The Neumann gap of a polyomino of 23 squares

· · · · A · · · ·
· · · B C · D E ·
F G H I J · K L M
· · N · O P Q R ·
S T U · · · V · ·
· · · · · · W · ·

With ∂ψ/∂n = 0 on the boundary of these 23 unit squares, the continuum −∇² has λ₁ = 0. Bound λ₂. Does the Payne–Weinberger bound for convex regions survive?

Bounds are rounded outwards (lower ones down, upper ones up). Widths and ratios come from the printed bounds.

Let m be the mean of ψ on a square. Over adjacent pairs, Σ(m − m′)² ≤ ∫|∇ψ|², and the variance within the squares is at most ∫|∇ψ|²/π². Adding the variances between and within them gives 1/λ₂ ≤ 1/a + 1/π², where a is the gap of the squares' graph Laplacian.

Dropping BI, EL and LR leaves a tree. Join every pair of squares by its path. By Cauchy–Schwarz, 23/a is at most the largest total length of the paths through one link.

link | smaller side | sizes | each side's summed distances to it | total length
JO | DEKLMOPQRVW | 11, 12 | 34, 33 | 11×12 + 12×34 + 11×33 = 903
OP | DEKLMPQRVW | 10, 13 | 24, 45 | 10×13 + 13×24 + 10×45 = 892
PQ | DEKLMQRVW | 9, 14 | 15, 58 | 9×14 + 14×15 + 9×58 = 858
IJ | FGHINSTU | 8, 15 | 20, 50 | 8×15 + 15×20 + 8×50 = 820
HI | FGHNSTU | 7, 16 | 13, 65 | 7×16 + 16×13 + 7×65 = 775
KQ | DEKLM | 5, 18 | 6, 76 | 5×18 + 18×6 + 5×76 = 578
HN | NSTU | 4, 19 | 6, 84 | 4×19 + 19×6 + 4×84 = 526
NU | STU | 3, 20 | 3, 103 | 3×20 + 20×3 + 3×103 = 429
CJ | ABC | 3, 20 | 2, 73 | 3×20 + 20×2 + 3×73 = 319
TU | ST | 2, 21 | 1, 123 | 2×21 + 21×1 + 2×123 = 309
DK | DE | 2, 21 | 1, 97 | 2×21 + 21×1 + 2×97 = 257
KL | LM | 2, 21 | 1, 97 | 2×21 + 21×1 + 2×97 = 257
GH | FG | 2, 21 | 1, 91 | 2×21 + 21×1 + 2×91 = 245
QV | VW | 2, 21 | 1, 84 | 2×21 + 21×1 + 2×84 = 231
ST | S | 1, 22 | 0, 144 | 22 + 144 = 166
DE | E | 1, 22 | 0, 118 | 22 + 118 = 140
LM | M | 1, 22 | 0, 118 | 22 + 118 = 140
FG | F | 1, 22 | 0, 112 | 22 + 112 = 134
VW | W | 1, 22 | 0, 105 | 22 + 105 = 127
AC | A | 1, 22 | 0, 94 | 22 + 94 = 116
BC | B | 1, 22 | 0, 94 | 22 + 94 = 116
QR | R | 1, 22 | 0, 86 | 22 + 86 = 108

So a ≥ 23/903 and λ₂ ≥ 0.0254. The full Laplacian has the diagonal (1, 2, 3, 2, 2, 1, 2, 3, 3, 3, 3, 4, 1, 2, 2, 2, 4, 2, 1, 2, 2, 2, 1). With 0.0402 taken off it, the pivots are 0.960, 1.96, 1.41, 1.96, 1.45, 0.960, 0.918, 1.87, 1.73, 1.18, 2.27, 2.46, 0.554, 1.11, 0.994, 0.954, 2.22, 0.351, 0.960, 0.918, −0.433, 1.04, 0.00076. Only U's is negative, so a > 0.0402 and λ₂ ≥ 0.0400. From above, try a bilinear ψ with these corner values:

  ·   ·   ·   ·   8   8   ·   ·   ·   ·
  ·   ·   ·   9   8   8 −20 −20 −20   ·
 19  18  16  11   7   6 −19 −19 −20 −20
 19  18  17  14   4  −2 −14 −18 −19 −20
 24  23  20  20  −1  −5 −13 −17 −18   ·
 24  23  22  21   ·   · −17 −16   ·   ·
  ·   ·   ·   ·   ·   · −17 −17   ·   ·

Summed from A to W, ∫|∇ψ|² = (0 + 48 + 16 + 6 + 4 + 6 + 16 + 124 + 330 + 280 + 94 + 12 + 4 + 144 + 250 + 622 + 102 + 12 + 6 + 34 + 16 + 52 + 4)/6 = 1091/3, ∫ψ² = (2304 + 2778 + 1900 + 13692 + 14044 + 12324 + 10720 + 7630 + 3072 + 640 + 11068 + 13002 + 14044 + 11412 + 160 + 2908 + 8700 + 11670 + 19884 + 17440 + 15508 + 8950 + 10102)/36 = 53488/9 and ∫ψ = 0. Without its mean, ψ gives λ₂ ≤ 0.0612. On triangles of diameter h, Crouzeix–Raviart elements with Liu's correction, and conforming linear ones, give these lower and upper bounds:

h | edges | lower | upper | width/upper | time
1 | 159 | 0.0459 | 0.0623 | 26% | 10 ms
1/2 | 594 | 0.0499 | 0.0566 | 12% | 30 ms
1/4 | 2292 | 0.0517 | 0.0544 | 5.0% | 60 ms
1/8 | 9000 | 0.0525 | 0.0536 | 2.1% | 0.5 s (also bounding λ₃ to λ₆)

The farthest corners are 9 apart across and 3 in height. For a convex region, Payne and Weinberger would give λ₂ ≥ π²/90 ≥ 0.10966. Here that is false: it is 2.05 times the upper bound 0.0536, and the bilinear trial state already refutes it.